Partition function of an Ising spin glass on a small-world ring

Spins σ = ±1 on sites a to h have H = −ΣJσσ′ over 13 bonds.
J = 1: ae, ah, bf, cd, gh
J = −1: ac, af, de, eh
J = 3: ab, fg
J = −3: bc, ef
Bound ln Z at kT = 2.

Bounds are rounded outwards (lower ones down, upper ones up), and the gaps between them come from the printed numbers.

As a trial state, keep only the tree ab, bc, cd, de, ef, fg, gh. Correlations multiply along it, with t₁ = tanh(1/2) = 0.4621 and t₃ = tanh(3/2) = 0.9051, so the other bonds' J⟨σσ⟩ are: ac via b, t₃²; ae via bcd, t₁²t₃²; af via bcde, t₁²t₃³; ah via bcdefg, −t₁³t₃⁴; bf via cde, −t₁²t₃²; eh via fg, t₁t₃². Gibbs–Bogoliubov adds (t₃² + t₁t₃² + t₁²t₃³ − t₁³t₃⁴)/T to 8 ln 2 + 4 ln cosh(3/2) + 3 ln cosh(1/2), so ln Z ≥ 9.972. Retuning the tree's correlations gives 10.068, with gh moving most, to 0.68.

If a random tree contains each bond with probability ρ, then H is the mean of tree models with couplings J/ρ, and convexity bounds ln Z from above. With the two trees
ab, ac, ae, ah, de, fg, gh
af, bc, bf, cd, ef, eh, fg
equally likely, ln Z ≤ 8 ln 2 + (3/2) ln cosh(3) + (9/2) ln cosh(1) + ln cosh(3/2) ≤ 11.817. Weighting all spanning trees by Π|J| makes ρ = |J| times the effective resistance: it runs from about 0.32 on af to about 0.84 on fg. The unrounded values give 11.720.

Any n sites can hold Σρ ≤ n − 1, and within that limit the best ρ evens out |J|/ρ. Taking the densest part each time, and then contracting it, gives ab, ac, bc, with Σ|J| = 7 for two tree bonds; then ae, af, ah, bf, ef, eh, fg, gh, with Σ|J| = 12 for four tree bonds; then cd, de, with Σ|J| = 2 for one tree bond. So ln Z ≤ 8 ln 2 + 2 ln cosh(7/4) + 4 ln cosh(3/2) + ln cosh(1) ≤ 11.574, whatever the signs.

Splitting Z by the relative signs of some spins merges them into one, which feels the sum of their fields. Each line bounds one branch's ln Z with its own best ρ, after any constant ΣJσσ′/T among the merged spins.
a = b: field −4c + e + h; 3/2 + 7 ln 2 + ln cosh(2) + 2 ln cosh(3/2) + 3 ln cosh(1) ≤ 10.6893
a = −b: field 2c + e − 2f + h; −3/2 + 7 ln 2 + 4 ln cosh(3/2) + 2 ln cosh(1) ≤ 7.6414
a = b = h: field −4c + g; 2 + 6 ln 2 + ln cosh(2) + 2 ln cosh(3/2) + 2 ln cosh(3/4) ≤ 9.7113
a = b = −h: field −4c + 2e − g; 1 + 6 ln 2 + ln cosh(2) + 3 ln cosh(3/2) + ln cosh(1) ≤ 9.4840
a = −b = h: field 2c − 2f + g; −1 + 6 ln 2 + 3 ln cosh(3/2) + 2 ln cosh(1) ≤ 6.5928
a = −b = −h: field 2c + 2e − 2f − g; −2 + 6 ln 2 + 3 ln cosh(11/6) + 2 ln cosh(1) ≤ 6.5228
a = b = h = f: field −4c − 3e + 4g; 2 + 5 ln 2 + 2 ln cosh(2) + ln cosh(3/2) + ln cosh(1) ≤ 9.405
a = b = h = −f: field −4c + 3e − 2g; 2 + 5 ln 2 + ln cosh(2) + ln cosh(3/2) + 2 ln cosh(1) ≤ 8.514
a = b = −h = f: field −4c − e + 2g; 1 + 5 ln 2 + ln cosh(2) + ln cosh(1) + 2 ln cosh(3/4) ≤ 6.742
a = b = −h = −f: field −4c + 5e − 4g; 1 + 5 ln 2 + ln cosh(5/2) + 2 ln cosh(2) + ln cosh(1) ≤ 9.364
a = −b = h = f: field 2c − 3e + 4g; −2 + 5 ln 2 + ln cosh(2) + ln cosh(3/2) + 2 ln cosh(1) ≤ 4.514
a = −b = h = −f: field 2c + 3e − 2g; 5 ln 2 + ln cosh(3/2) + 3 ln cosh(1) ≤ 5.623
a = −b = −h = f: field 2c − e + 2g; −3 + 5 ln 2 + 2 ln cosh(1) + 2 ln cosh(3/4) ≤ 1.850
a = −b = −h = −f: field 2c + 5e − 4g; −1 + 5 ln 2 + ln cosh(5/2) + ln cosh(2) + 2 ln cosh(1) ≤ 6.472
The table sums Z over these branches and those of further splits, giving each its own retuned tree for the lower bound. The spins are picked greedily for the upper bound, in an untimed search. Gaps are relative to ln Z − 8 ln 2, which by enumeration is 4.619.
spins merged | ln Z ≥ | ln Z ≤ | gap | time
ab | 10.083 | 10.736 | 14% | 0.06 s
abh | 10.102 | 10.344 | 5.2% | 0.1 s
abhf | 10.146 | 10.331 | 4.0% | 0.1 s
abhfd | 10.164 | 10.165 | 0.022% | 0.02 s

Of four rings of 3 bonds, abf and aeh are frustrated; of six rings of 4 bonds, abfe, acbf, afeh and afgh are frustrated. Enumeration gives the levels −17 (×2), −15 (×6), −13 (×2), −11 (×6), … and ln Z = 10.164. Bethe's choice ρ = 1 gives 10.048, which the bounds already show to be too low. At other temperatures, without branching, ln Z is bounded as follows.
T | tree ≥ | exact | reweighted ≤
8 | 5.86 | 5.90 | 6.04
4 | 6.83 | 6.92 | 7.39
1 | 18.01 | 18.05 | 21.73
1/2 | 34.74 | 34.75 | 42.70